The best order of 6 unequal inverse-square repellers in a linear harmonic trap

6 classical particles move on the x axis: 2 of kind A (charge q = 1, trap energy 2x²), 3 of kind B (charge q = 2, trap energy 0.5x²) and 1 of kind C (charge q = 3, trap energy 2x²). A pair at distance r adds qq′/r². Find the order in the ground state, and enclose its energy E₀.

Bounds, including the cost of other orders, are rounded outwards (lower ones down, upper ones up), and the closest rival's energy down and its slack up. Percentages come from the printed bounds.

Clusters first. Write each trap energy as kx²/2. The k total 15, so Lagrange's identity bounds the trap energy below by Σ_pairs kk′r²/30, and each pair can be minimized alone.
pair | number | energy | best r | minimum
AA | 1 | (8/15)r² + 1/r² | 1.17 | 1.4606
AB | 6 | (2/15)r² + 2/r² | 1.968 | 1.0328
AC | 2 | (8/15)r² + 3/r² | 1.54 | 2.5298
BB | 3 | (1/30)r² + 4/r² | 3.31 | 0.7303
BC | 3 | (2/15)r² + 6/r² | 2.59 | 1.7889
So E₀ ≥ 20.27. The sum of a triple's three such pair energies has the minimum (certified as below) AAB 3.837 (×3), AAC 7.534 (×1), BAB 2.828 (×6), BAC 5.551 (×6), BBB 2.683 (×1), BCB 4.561 (×3). Each pair lies in 4 triples, and dividing the total by 4 gives E₀ ≥ 21.42. The 15 clusters of 4, divided by 6, give 23.70. The 6 clusters of 5, divided by 4, give 26.10.

In a fixed order each pair energy is convex in x′ − x, so it lies above its tangent at trial positions, a constant force 2qq′/r³. The particles then decouple. With G the net force on one from the others, minimizing kx²/2 − Gx gives E ≥ E_trial − Σ (kx − G)²/(2k) for that whole order. Take BBAACB at −3.2, −1.75, −0.67, 0.07, 1.12, 2.83. For each later particle, a row gives the distance, the pair energy and the force on that particle.
B₁ | 1.45, 1.9025, 2.624 | 2.53, 0.3125, 0.247 | 3.27, 0.187, 0.114 | 4.32, 0.3215, 0.149 | 6.03, 0.11, 0.036
B₂ | 1.08, 1.7147, 3.175 | 1.82, 0.6038, 0.664 | 2.87, 0.7284, 0.508 | 4.58, 0.1907, 0.083
A₃ | 0.74, 1.8262, 4.936 | 1.79, 0.9363, 1.046 | 3.5, 0.1633, 0.093
A₄ | 1.05, 2.7211, 5.183 | 2.76, 0.2625, 0.19
C₅ | 1.71, 2.0519, 2.4
particle | G | kx | slack
B₁ | −3.17 | −3.2 | 0.000450
B₂ | −1.806 | −1.75 | 0.00157
A₃ | −2.653 | −2.68 | 9.11×10⁻⁵
A₄ | 0.341 | 0.28 | 0.000465
C₅ | 4.486 | 4.48 | 4.50×10⁻⁶
B₆ | 2.802 | 2.83 | 0.000392
The rows' pair energies sum to 2.8335 + 3.2376 + 2.9258 + 2.9836 + 2.0519, and the trap adds 14.0721. The minimum for BBAACB is therefore in [28.1015, 28.1045].

trial for BBAACB | lower | upper | gap/E₀
equal spacing 1.2 from −3.3, matched to the equilibrium | −2 | 32 | 121%
equilibrium rounded to 0.1 | 26.3 | 28.3 | 7.1%
equilibrium rounded to 0.01 | 28.1015 | 28.1045 | 0.011%
equilibrium rounded to 0.001 | 28.104150 | 28.104195 | 0.00016%
Measured from the final upper bound, the cluster bounds leave 28%, 24%, 16% and 7.1%.

The closest rival, BAACBB, taken at −2.5, −1.1, −0.3, 0.7, 2.1, 3.5, has the unbalanced forces 0.181, 0.76, −0.88, −0.325, −0.149, 0.113, so it can't go below its energy less its slack, 29.486 − 0.217 = 29.269. Certifying all 30 orders (up to reflection) at their equilibria, in interval arithmetic, took 0.04 s. The table has the lowest 14 and the highest two.
rank | order | spacings | E, at least
1 | BBAACB | 1.45, 1.08, 0.74, 1.05, 1.70 | 28.104191
2 | BAACBB | 1.37, 0.76, 1.00, 1.40, 1.42 | 29.45
3 | BACABB | 1.39, 1.00, 1.00, 1.09, 1.43 | 29.83
4 | BBBAAC | 1.38, 1.20, 0.94, 0.72, 1.10 | 32.28
5 | BABACB | 1.34, 0.84, 0.87, 1.03, 1.68 | 32.32
6 | BAABCB | 1.36, 0.73, 0.84, 1.17, 1.66 | 32.98
7 | BBAABC | 1.43, 1.07, 0.71, 0.87, 1.21 | 33.59
8 | BBABAC | 1.41, 1.06, 0.83, 0.84, 1.08 | 34.49
9 | BABCAB | 1.33, 0.83, 1.15, 0.97, 1.37 | 34.65
10 | ACABBB | 1.00, 0.98, 0.95, 1.19, 1.37 | 35.44
11 | ABACBB | 0.84, 0.89, 0.98, 1.38, 1.40 | 36.14
12 | AACBBB | 0.76, 0.95, 1.24, 1.18, 1.35 | 36.33
13 | ABCABB | 0.83, 1.17, 0.96, 1.08, 1.42 | 37.16
14 | BABABC | 1.33, 0.82, 0.84, 0.87, 1.19 | 38.22
29 | ABBCBA | 0.77, 0.97, 1.09, 1.12, 0.79 | 51.24
30 | ABBBCA | 0.76, 0.95, 0.95, 1.06, 0.93 | 53.03
The first equilibrium's energy is at most 28.104192. So 28.104191 ≤ E₀ ≤ 28.104192, and the ground state is BBAACB. Any inequivalent order costs at least 1.3 more, about 4.6% of E₀.